A copper complex with 14 nuclei, in a field

An electron spin 1/2 has H = 100 Sᶻ + Σ A S·I (model values, MHz) with 1 × ⁶³Cu (I = 3/2, A = 60), 1 × ¹⁴N (I = 1, A = 3), 2 × ¹⁴N (I = 1, A = 1), 2 × ³⁵Cl (I = 3/2, A = −4) and 8 × ¹H (I = 1/2, A = −10). Bound the lowest energy E at M = Sᶻ + Σ Iᶻ = −5, 0 and 6.

Bounds are rounded outwards (lower ones down, upper ones up), and the pieces' minima and the coefficients in Hψ/ψ are rounded down. Gains and percentages come from the printed bounds.

A star of bonds has no sign problem, so by Perron–Frobenius each group's total spin K is maximal in the lowest state, K = (3/2, 1, 2, 3, 4). Give each a piece A S·K + βSᶻ − μm, with m = Sᶻ + Kᶻ. These sum to H − μM if Σβ = 100 + 4μ, and then E ≥ μM + the sum of their minima. Their lower Breit–Rabi levels are −A/4 − μm − ½√(A²(K+½)² + 2Aβm + β²), or AK/2 ± β/2 − μm in the stretched states m = ±(K+½). With μ = 0, β = (94, 5, 1, 0, 0) gives E ≥ −107.893 − 4.632 − 1.851 − 6.000 − 20.000 = −140.376 at every M.

Barta's bound is E ≥ min Hψ/ψ for any ψ > 0, with the off-diagonal elements made negative. View a group as 2K qubits with n up, and take ψ = Π zⁿ. To the diagonal energy, flip-flops add −Σ|A|z(2K − n)/2 with the electron up, and −Σ|A|n/(2z) with it down.

M = −5. The basis state Sᶻ = −1/2, Kᶻ = (3/2, 1, 0, −3, −4) gives E ≤ −(100 + 60×3/2 + 3×1 + 4×3 + 10×4)/2 = −122.5. With μ = −0.5 the minima are:
  A = 60, β = 96, at m = 1: −15 + 0.5 − ½√(120² + 11520 + 96²) ≥ −108.223
  A = 3, β = 5, at m = 1/2: −0.75 + 0.25 − ½√(4.5² + 15 + 5²) ≥ −4.382
  A = 1, β = 4, at m = −1/2: −0.25 − 0.25 − ½√(2.5² − 4 + 4²) ≥ −2.637
  A = −4, β = −3, at m = −5/2: 1 − 1.25 − ½√(14² − 60 + 3²) ≥ −6.271
  A = −10, β = −4, at m = −9/2 (stretched): −20 + 2 − 2.25 ≥ −20.250
So E ≥ −108.223 − 4.382 − 2.637 − 6.271 − 20.250 + 2.5 = −139.263. With z = (1.7, 1.7, 0.74, 0.63, 0.81), Hψ/ψ is at least:
  electron up, Σn = 6: −171.04 + 81n₁ + 4.05n₂ + 0.87n₃ − 0.74n₄ − 0.95n₅, least at (0, 0, 0, 0, 6): −176.74
  electron down, Σn = 7: −28.5 − 47.648n₁ − 2.383n₂ − 1.176n₃ − 1.175n₄ − 1.173n₅, least at (3, 2, 2, 0, 0): −178.562
So E ≥ −178.562 by Barta. Diagonalizing 365 states certifies [−134.8543, −134.8542], with ⟨Kᶻ⟩ ≈ (1.43, 1.00, −0.001, −3.00, −3.98).

M = 0. The basis state Sᶻ = −1/2, Kᶻ = (3/2, 1, 2, 0, −4) gives E ≤ −(100 + 60×3/2 + 3×1 + 1×2 + 10×4)/2 = −117.5. With μ = 1 the minima are:
  A = 60, β = 77, at m = 1: −15 − 1 − ½√(120² + 9240 + 77²) ≥ −101.979
  A = 3, β = 4, at m = 1/2: −0.75 − 0.5 − ½√(4.5² + 12 + 4²) ≥ −4.724
  A = 1, β = 1, at m = 3/2: −0.25 − 1.5 − ½√(2.5² + 3 + 1²) ≥ −3.351
  A = −4, β = 11, at m = −3/2: 1 + 1.5 − ½√(14² + 132 + 11²) ≥ −8.095
  A = −10, β = 11, at m = −9/2 (stretched): −20 − 5.5 + 4.5 ≥ −21.000
So E ≥ −101.979 − 4.724 − 3.351 − 8.095 − 21.000 = −139.149. With z = (1.6, 1.6, 1.6, 1.6, 1.2), Hψ/ψ is at least:
  electron up, Σn = 11: −190.7 + 78n₁ + 3.9n₂ + 1.3n₃ + 1.2n₄ + n₅, least at (0, 0, 0, 3, 8): −179.1
  electron down, Σn = 12: −28.5 − 48.75n₁ − 2.438n₂ − 0.813n₃ + 0.75n₄ + 0.833n₅, least at (3, 2, 4, 3, 0): −180.628
So E ≥ −180.628 by Barta. Diagonalizing 742 states certifies [−130.850, −130.849], with ⟨Kᶻ⟩ ≈ (1.41, 1.00, 2.00, −0.11, −3.86).

M = 6. The basis state Sᶻ = −1/2, Kᶻ = (3/2, 1, 2, 3, −1) gives E ≤ −(100 + 60×3/2 + 3×1 + 1×2 − 4×3 + 10×1)/2 = −96.5. With μ = 3 the minima are:
  A = 60, β = 48, at m = 1: −15 − 3 − ½√(120² + 5760 + 48²) ≥ −92.940
  A = 3, β = 3, at m = 1/2: −0.75 − 1.5 − ½√(4.5² + 9 + 3²) ≥ −5.343
  A = 1, β = 1, at m = 3/2: −0.25 − 4.5 − ½√(2.5² + 3 + 1²) ≥ −6.351
  A = −4, β = 20, at m = 5/2: 1 − 7.5 − ½√(14² − 400 + 20²) ≥ −13.500
  A = −10, β = 40, at m = −3/2: 2.5 + 4.5 − ½√(45² + 1200 + 40²) ≥ −27.732
So E ≥ −92.940 − 5.343 − 6.351 − 13.500 − 27.732 + 18 = −127.866. With z = (1.5, 2.8, 10, 3.8, 2.1), Hψ/ψ is at least:
  electron up, Σn = 17: −264.5 + 75n₁ + 5.7n₂ + 5.5n₃ + 5.6n₄ + 5.5n₅, least at (0, 0, 4, 5, 8): −170.5
  electron down, Σn = 18: −28.5 − 50n₁ − 2.036n₂ − 0.55n₃ + 1.473n₄ + 2.619n₅, least at (3, 2, 4, 6, 3): −168.077
So E ≥ −170.5 by Barta. Diagonalizing 260 states certifies [−115.548, −115.547], with ⟨Kᶻ⟩ ≈ (1.32, 0.99, 2.00, 2.86, −0.78).

Each bound's distance from the upper end of E's enclosure, relative to that end's gain below the basis state. The last two bounds optimize a log ψ that is quadratic in the n's:
M | gain | pieces | Barta | quadratic, lower | quadratic, upper
−5 | 12.3542 | 36% | 354% | −135.97 (9.0%) | −134.8505 (0.030%)
0 | 13.349 | 62% | 373% | −133.65 (21%) | −130.811 (0.28%)
6 | 19.047 | 65% | 289% | −119.41 (20%) | −115.457 (0.47%)